Boundary terms in a cluster bound for the Kondo lattice model on the sawtooth chain at n = 5/3

Spin-½ electrons move on an infinite one-dimensional lattice with sites A and B in each cell. Each site i also has a localized spin ½, labelled i′. Each cell's bonds, with the far end's cell offset in brackets, are of two types:
  α (base): A–A(1), with t = 1
  β (teeth): A–B, B–A(1), with t = 0.7
Coordination numbers are 4 for A, and 2 for B.

  H = −Σ_bonds t T_ij + Σ_sites J_K S_i·S_i′,

with T_ij = Σ_σ (c†_iσ c_jσ + h.c.), n_i = n_i↑ + n_i↓ and S_i the spin at i. Here J_K = −2. There are n = 5/3 electrons per site, or 10/3 per cell, and e is the ground-state energy per site.

Take the cluster A0 B0 A1 B1, with sites numbered 1 to 4 in that order. Sites are named by position, so B1 is site B of cell 1. Which equalities between the means of equivalent operators raise its lower bound on e most, starting from equal weights?

Bounds are rounded outwards (lower ones down, upper ones up). Gaps and percentages come from the printed numbers.

Averaging a ground state over the lattice's symmetries keeps its energy and gives equivalent terms equal means. So if a cluster operator h has the same total coefficient, for each type of term, as one cell of H − μ Σ n_i, then 2e − (10/3)μ = ⟨h⟩, which is at least the lowest level λ of h over all sectors of particle number and Sᶻ. Each bound has its own best μ, and a cluster's means refer to a mixture of the lowest states of h with the right density. The cluster has the bonds α 13, β 12 23 34. Equal weights give
  h = −T_13 − (7/15)(T_12 + T_23 + T_34) − (S_1·S_1′ + S_2·S_2′ + S_3·S_3′ + S_4·S_4′) − μ[0.5(n_1 + n_2 + n_3 + n_4)],
and e ≥ −0.8435 at μ ≈ 1.99. The largest sector has 346 states. Some of the means that should agree are (uncertified)
  S_2·S_2′ 0.001, S_4·S_4′ 0.027;
  T_12 −0.041, T_23 0.068, T_34 0.571;
  n_1 1.463, n_3 1.335;
  n_2 1.995, n_4 1.874.

Upper bounds come from trial states. Uncorrelated sites, filled at random so as to minimize just the on-site terms, have energy −1/6. A Fermi sea among frozen local spins (hardly any net spin) gives e ≤ −0.6456. Matrix-product states of bond dimension 16, 40 and 100 give e ≤ −0.6593, −0.6621 and −0.6630. A gap is the distance from a lower bound to −0.6630, relative to the energy −1/6 + 0.6630 ≈ 0.4963 gained over the uncorrelated sites.

If operators F and G are equivalent in the lattice, a multiple of F − G may be added to h, and the best one forces ⟨F⟩ = ⟨G⟩. We write d_i = n_i↑ n_i↓, X_ij = Σ_σ (c†_iσ c_jσ + h.c.) n_i,−σ and S_ij = ½ c†_i σ c_j + h.c. (σ being the Pauli matrices). For the five types of operator whose means disagree most, among simple ones on up to three orbitals, imposing just the most violated relation gives
  n_2 T_34 − n_4 T_23, with mean 1.005: e ≥ −0.8182;
  T_34 − T_12, with mean 0.612: e ≥ −0.8133;
  X_43 − X_21, with mean 0.591: e ≥ −0.8139;
  d_2 T_34 − d_4 T_23, with mean 0.502: e ≥ −0.8183;
  n_1 n_2 − n_3 n_4, with mean 0.470: e ≥ −0.8350.
Each step below makes such trials and keeps the best, reoptimizing all coefficients. An arrow is a translation, and ~ another symmetry.
step | F | G | their sites | ⟨F⟩, ⟨G⟩ before | both after | lower bound | its rise as a share of the starting gap
1 | T_34 | T_12 | A1 B1 → A0 B0 | 0.571, −0.041 | 0.319 | −0.8133 | 17%
2 | T_34 | T_23 | A1 B1 ~ B0 A1 | 0.319, −0.260 | 0.027 | −0.7772 | 20%
3 | n_2 S_3′·S_4′ | n_4 S_2′·S_3′ | B0 A1 B1 ~ B1 B0 A1 | 0.333, −0.079 | 0.329 | −0.7772 | 0%
4 | S_3′·S_34 | S_3′·S_23 | A1 B1 ~ A1 B0 | −0.005, −0.044 | −0.020 | −0.7744 | 1.6%
5 | n_3 T_12 | n_1 T_23 | A1 A0 B0 ~ A0 B0 A1 | 0.022, −0.013 | 0.004 | −0.7740 | 0.2%
6 | n_2 S_1′·S_2′ | n_4 S_3′·S_4′ | B0 A0 → B1 A1 | 0.395, 0.247 | 0.329 | −0.7739 | 0.1%
7 | n_2 S_2′·S_3 | n_4 S_3·S_4′ | B0 A1 ~ B1 A1 | 0.168, 0.151 | 0.167 | −0.7739 | 0%

Steps 3, 4, 5, 6 and 7 bring in operators that h did not contain. Rounded to three decimals, the final certificate, at μ = 1.783, adds to h
  0.325(T_34 − T_12) + 0.184(T_34 − T_23) + 0.002(n_2 S_3′·S_4′ − n_4 S_2′·S_3′) + 0.309(S_3′·S_34 − S_3′·S_23) + 0.054(n_3 T_12 − n_1 T_23) + 0.001(n_2 S_1′·S_2′ − n_4 S_3′·S_4′) + 0.002(n_2 S_2′·S_3 − n_4 S_3·S_4′).
With 0, 1, 2, … electrons the lowest levels are about 0.00, −2.83, −5.19, −6.34, −7.00, −7.456, −7.491, −7.491, −7.14. The proved minimum gives e ≥ [−7.4912 + 1.783 × 10/3]/2 ≥ −0.7740. A separate certificate, not shown, has less rounded coefficients, and its own minimum over all particle numbers gives −0.7739.

Optimizing the weights of H's terms imposes 6 relations and gives −0.7743. Whole families (on any orbitals, primed or not), with P_ij = c†_i↑ c†_i↓ c_j↓ c_j↑ + h.c., Y_ij = Σ_σ (c†_iσ c_jσ + h.c.)(n_i,−σ − n_j,−σ)² and R_kij = c†_k↑ c†_k↓ (c_i↓ c_j↑ + c_j↓ c_i↑) + h.c., add to that:
family | more relations | lower bound | share of that gap closed
+ S_k·S_ij | 10 | −0.7735 | 0.7%
+ d_k S_i·S_j | 28 | −0.7738 | 0.4%
+ n_k S_i·S_j | 28 | −0.7739 | 0.4%
+ S_i·S_j | 10 | −0.7742 | 0.1%
+ X_ij | 6 | −0.7742 | 0.1%
+ Y_ij | 2 | −0.7742 | 0.1%
+ the families on up to two orbitals together | 32 | −0.7739 | 0.4%
+ the families on up to three orbitals together | 104 | −0.7734 | 0.8%
The single families' largest mismatches at the optimized weights are S_3′·S_34 −0.002 against S_3′·S_23 −0.025; d_4 S_2′·S_3′ 0.037 against d_2 S_3′·S_4′ −0.029; n_4 S_2′·S_3′ 0.074 against n_2 S_3′·S_4′ −0.058; S_2′·S_3′ 0.036 against S_3′·S_4′ −0.029; X_12 0.022 against X_34 0.008; Y_34 0.004 against Y_12 −0.010.
The families d_i, n_i n_j, P_ij, n_i d_j, d_i d_j, n_k T_ij, R_kij and d_k T_ij, with 20 relations in all, gain next to nothing alone and have no row. The last row took 10 s from a warm start, and the seven chosen relations reach 99.3% of its gain over their starting point.

The gap 0.1104 of the best bound splits among the terms of H by the difference of their uncertified means:
term | coefficient per site | mean in the bound | in the best trial state | part of the gap
S_i·S_i′ on A | −1 | 0.120 | 0.100 | 0.020
S_i·S_i′ on B | −1 | 0.0004 | 0.016 | −0.016
T_ij on α bonds | −0.5 | 1.293 | 0.904 | 0.195
T_ij on β bonds | −0.7 | 0.009 | 0.136 | −0.089

Result: −0.7734 ≤ e ≤ −0.6630, a gap of 22%. The lower bound comes from adding the families on up to three orbitals together, by a separate certificate that is not shown. The best mean-field energy found, −0.6456, is too high by 0.0174 to 0.1278.